Random springs in a harmonic striped square lattice: the zero-point energy

Atoms of mass 1 (A) and 3 (B) on the infinite striped square lattice (rows of A sites alternate with rows of B sites) have one displacement x each. An A site (1/2 of all) has 2 AA bonds and 2 AB bonds, and a B site has 2 AB bonds and 2 BB bonds. A bond costs ½K(x_i − x_j)², with K = 2 (AA), 6 (AB) and 1 (BB), and each site has a tether 4x². Independently, with probability 1/2, each bond has its stiffness multiplied by 4.
Bound the quantum ground-state energy per atom, e, with ħ = 1.

Bounds and ranges, including those in percent, are rounded outwards (lower ends down, upper ends up). Gaps and other percentages come from the printed bounds.

Let ξ = 1 or 4 be the factor on a bond's stiffness, so that ξ_k = ⟨ξᵏ⟩ = 5/2, 17/2, 65/2, 257/2. With D the force-constant matrix in mass-weighted coordinates, e = ½ tr √D per atom. This is 1.86670 to 1.86671 if every ξ = 1, and 3.15469 to 3.15470 if every ξ = 4. It is jointly concave in the ξ's and, as a trace norm, jointly convex in their square roots. By Jensen's inequality, the uniform crystal with ξ = 5/2 gives e ≤ 2.595, and that with ξ = 9/4 = ⟨√ξ⟩² gives e ≥ 2.488. Raising one ξ lowers D^(−1/2), and with it the slope of e in any other, so e is also concave in the probability. Two pure domains thus give e ≥ 1/2 × 1.86670 + 1/2 × 3.15469 ≥ 2.510.

At most μ₀ = 1 mode per atom can have ω > 0. The moments μ_k = tr Dᵏ per atom are sums over closed walks on the springs. Staying on one has the weight K(1/m_i + 1/m_j), and stepping to another at the same atom ±K/m (a tether is a spring with one end fixed). Using one bond j times brings a factor ξ_j:
μ₁ = 16/3 + (31/3)ξ₁ = 187/6
μ₂ = 320/9 + (1264/9)ξ₁ + (650/9)ξ₂ + (853/9)ξ₁² = 19115/12
μ₃ = 7168/27 + (14272/9)ξ₁ + (13264/9)ξ₂ + (19496/9)ξ₁² + (14692/27)ξ₃ + (17162/9)ξ₁ξ₂ + (1756/3)ξ₁³ = 2636495/27
μ₄ = 167936/81 + (1341440/81)ξ₁ + (580864/27)ξ₂ + (920192/27)ξ₁² + (1188992/81)ξ₃ + (1521472/27)ξ₁ξ₂ + (166784/9)ξ₁³ + (342152/81)ξ₄ + (1500112/81)ξ₁ξ₃ + (30763/3)ξ₂² + (1835138/81)ξ₁²ξ₂ + (5392/3)ξ₁⁴ ≈ 6465647

Now 2e sums ω over the modes, and μ_k sums ω²ᵏ. By Hölder's inequality, e ≤ ½√(μ₀μ₁) ≤ 2.7914 and e ≥ ½√(μ₁³/μ₂) ≥ 2.1797. Polynomials that are nonnegative for ω ≥ 0 and have no odd power beyond ω, summed over the modes, do better:
(ω − 4)²(ω − 8)²(ω² + 24ω + 176) = ω⁶ − 192ω⁴ + 19200ω² − 110592ω + 180224 ≥ 0, so 221184e ≤ 180224μ₀ + 19200μ₁ − 192μ₂ + μ₃, or e ≤ 2.5790.
ω(ω − 5)²(ω − 8)²(209ω³ + 5434ω² + 50441ω + 175760) = 209ω⁸ − 38802ω⁶ + 2673089ω⁴ − 102084800ω² + 281216000ω ≥ 0, so 562432000e ≥ 102084800μ₁ − 2673089μ₂ + 38802μ₃ − 209μ₄, or e ≥ 2.4202.

Such polynomials with n double roots need the moments up to μ_2n, and the best roots are Gauss nodes. The moments are exact, from an expansion in the fluctuations of ξ with the listed number of terms.
n | μ_2n/μ_(2n−1) | terms | e ≥ | e ≤ | gap/upper bound | seconds from n − 1 to n
2 | 66.2 | 222 | 2.427 | 2.576 | 5.8% | 0.003
3 | 71.7 | 1638 | 2.514 | 2.556 | 1.6% | 0.008
4 | 75.1 | 11416 | 2.5372 | 2.5513 | 0.55% | 0.04
5 | 77.5 | 76856 | 2.5449 | 2.5503 | 0.21% | 0.3
6 | 79.2 | 506640 | 2.54763 | 2.54992 | 0.090% | 3
7 | 80.5 | 3294360 | 2.54901 | 2.54982 | 0.032% | 24
In all, 2.54901 ≤ e ≤ 2.54982.

The random mixture lies 1.52% to 1.56% above two pure domains. At other probabilities, with n = 6:
probability | μ₁ | μ₂ | e ≥ | e ≤ | excess over domains
0.1 | 563/30 | 558.86 | 2.00842 | 2.00988 | 0.64% to 0.73%
0.25 | 281/12 | 43903/48 | 2.21637 | 2.21846 | 1.26% to 1.36%
0.75 | 467/12 | 2377.8125 | 2.85990 | 2.86173 | 0.96% to 1.03%
0.9 | 1307/30 | 2899.93 | 3.03822 | 3.03976 | 0.40% to 0.46%